A one-dimensional cluster A₃BC with contact forces

The real line holds three bosons A of mass 5, one particle B of mass 2 and a fixed centre C. H = Σpᵢ²/2mᵢ + Σgᵢⱼδ(xᵢ − xⱼ) over ten pairs (ħ = 1), where g(AA) = −2, g(AB) = −1, g(AC) = −1 and g(BC) = −1. Is A₃BC stable, and where is the bottom E of its spectrum?

Decimal bounds, including those on the margin of stability, are rounded outwards (lower ones down, upper ones up). Percentages come from the printed bounds.

A pair of reduced mass μ has the cusp exp(−κ|x|), with κ = −μg: κ(AA) = 2 × 5/2 = 5, κ(AB) = 1 × 10/7 = 10/7, κ(AC) = 1 × 5 = 5 and κ(BC) = 1 × 2 = 2. So A₂ is bound at −½ × 5 × 2 = −5, AB is bound at −½ × 10/7 × 1 = −5/7, AC is bound at −½ × 5 × 1 = −5/2 and BC is bound at −½ × 2 × 1 = −1.

Share each particle's kinetic energy equally among its attractive pairs (four for A, four for B), which then have reduced masses μ(AA) = 10, μ(AB) = 40/7, μ(AC) = 20 and μ(BC) = 8. That gives E ≥ −Σμg²/2 = −718/7 ≥ −102.5715.

Barta: E is at least the least Hψ/ψ of any positive ψ. The product ψ of the ten cusps cancels every δ, and decays in each gap at the rate a = Σκ of the pairs spanning it. With vᵢ = −∂ᵢ ln ψ/mᵢ, the ten orderings up to reflection have
ordering | a | v | Hψ/ψ = −Σ½mv² | probability, rounded to sum to 1
AAABC | 115/7, 160/7, 135/7, 17 | −23/7, −9/7, 5/7, 8/7, 0 | −3303/98 | 0.0626
AAACB | 115/7, 160/7, 135/7, 44/7 | −23/7, −9/7, 5/7, 0, 22/7 | −4143/98 | 0.1692
AABAC | 115/7, 160/7, 164/7, 17 | −23/7, −9/7, −2/7, 9/7, 0 | −3463/98 | 0.0515
AABCA | 115/7, 160/7, 164/7, 115/7 | −23/7, −9/7, −2/7, 0, 23/7 | −5703/98 | 0.0533
AACAB | 115/7, 160/7, 139/7, 44/7 | −23/7, −9/7, 0, 19/7, 22/7 | −5823/98 | 0.1644
AACBA | 115/7, 160/7, 139/7, 115/7 | −23/7, −9/7, 0, 12/7, 23/7 | −5983/98 | 0.0629
ABAAC | 115/7, 139/7, 164/7, 17 | −23/7, −12/7, −5/7, 9/7, 0 | −3463/98 | 0.0593
ABACA | 115/7, 139/7, 164/7, 115/7 | −23/7, −12/7, −5/7, 0, 23/7 | −5703/98 | 0.0614
ACAAB | 115/7, 164/7, 139/7, 44/7 | −23/7, 0, 5/7, 19/7, 22/7 | −5543/98 | 0.1604
BAAAC | 44/7, 139/7, 164/7, 17 | −22/7, −19/7, −5/7, 9/7, 0 | −3303/98 | 0.1550
The least value, in AACBA, proves E ≥ −5983/98 ≥ −61.0511. The probabilities go as 1/Πa, and averaging with their unrounded values gives E ≤ −47.7572.

The v need not be a gradient. Squaring ∂ᵢ + mᵢvᵢ proves E ≥ −max Σ½mv² whenever the separation speeds of two neighbours, before and after their exchange, add up to at least −2g: 4 for AA, 2 for AB, 2 for AC and 2 for BC. The centre C keeps v = 0. The optimum rounds to this, with v reversed and negated in mirror images.
ordering | v | Σ½mv²
AAABC | −3.98, −1.98, 0.02, 0.73, 0 | 49.9359
AAACB | −3.73, −1.73, 0.27, 0, 2.73 | 49.89965
AABAC | −3.96, −1.96, −0.83, 0.46, 0 | 50.0259
AABCA | −3.44, −1.44, −0.41, 0, 2.46 | 50.0651
AACAB | −3.15, −1.15, 0, 2.27, 2.98 | 49.87515
AACBA | −3.08, −1.08, 0, 1.59, 2.88 | 49.8961
ABAAC | −3.91, −2.34, −1.47, 0.53, 0 | 49.80035
ABACA | −3.37, −1.89, −0.92, 0, 2.53 | 50.0826
ACAAB | −2.58, 0, 0.85, 2.85, 3.37 | 50.1104
BAAAC | −3.85, −3.42, −1.42, 0.58, 0 | 49.9455
In AACAB, for instance, AA has 2 × 2 = 4, AC has 1.15 + 0.85 = 2 with ACAAB, CA has 2.27 − 0.27 = 2 with AAACB and AB has 0.71 + 1.29 = 2 with AACBA. Hence E ≥ −50.1104.

For an upper bound, let the rate in a gap depend freely on the two groups that it separates: a = 16 for A–A₂BC, 6.3 for B–A₃C, 22.2 for C–A₃B, 23.6 for A₂–ABC, 19.9 for AB–A₂C, 25.1 for AC–A₂B and 22.9 for BC–A₃.
ordering | probability, rounded to sum to 1 | v | Σ½mv² | contacts Σga
AAABC | 0.0465 | −3.2, −1.52, 0.14, 0.35, 0 | 31.55 | −32 − 47.2 − 22.9 − 22.2 = −124.3
AAACB | 0.1639 | −3.2, −1.52, 0.14, 0, 3.15 | 41.35 | −32 − 47.2 − 22.9 − 6.3 = −108.4
AABAC | 0.0425 | −3.2, −1.52, −0.75, 0.58, 0 | 32.78 | −32 − 23.6 − 25.1 − 22.2 = −102.9
AABCA | 0.0589 | −3.2, −1.52, −0.75, 0, 3.2 | 57.54 | −32 − 23.6 − 25.1 − 16 = −96.7
AACAB | 0.1886 | −3.2, −1.52, 0, 2.72, 3.15 | 59.79 | −32 − 23.6 − 19.9 − 6.3 = −81.8
AACBA | 0.0743 | −3.2, −1.52, 0, 1.95, 3.2 | 60.78 | −32 − 23.6 − 19.9 − 16 = −91.5
ABAAC | 0.0503 | −3.2, −1.95, −1.04, 0.58, 0 | 32.95 | −16 − 19.9 − 50.2 − 22.2 = −108.3
ABACA | 0.0698 | −3.2, −1.95, −1.04, 0, 3.2 | 57.71 | −16 − 19.9 − 25.1 − 16 = −77
ACAAB | 0.1774 | −3.2, 0, 1.04, 2.72, 3.15 | 56.72 | −16 − 25.1 − 39.8 − 6.3 = −87.2
BAAAC | 0.1278 | −3.15, −2.72, −1.04, 0.58, 0 | 31.96 | −6.3 − 39.8 − 50.2 − 22.2 = −118.5
The unrounded entries give E ≤ −48.6266, and sums of 3, 8 and 24 such functions, with identical particles told apart and then symmetrized, give −48.6883, −49.0220 and −49.3239 (4.3 s).

Against E ≤ −49.3239, relative gaps are 108% for shared kinetic energy, 24% for Barta and 1.3% for the unrounded v, whose bound is −49.9657 (30 ms). Uncertified, the optimum's multipliers (and the trial state) give probability 0.230 (0.209) to AACAB, 0.197 (0.188) to ACAAB and 0.153 (0.160) to AAACB, the trial state's three likeliest orderings, while ⟨δ⟩ is 8.49 (8.35) for AA, 4.47 (4.43) for AB, 10.18 (9.99) for AC and 5.02 (5.02) for BC.

The same bound on the fragments gives thresholds of at least −39.3335 for B + A₃C, at least −25.6617 for C + A₃B, −21 for BC + A₃, at least −20.1084 for A + A₂BC, at least −14.6032 for AB + A₂C, at least −10.4996 for A₂ + ABC and at least −10.1019 for AC + A₂B. So A₃BC is stable, by at least 9.9904, or about 20% of |E|.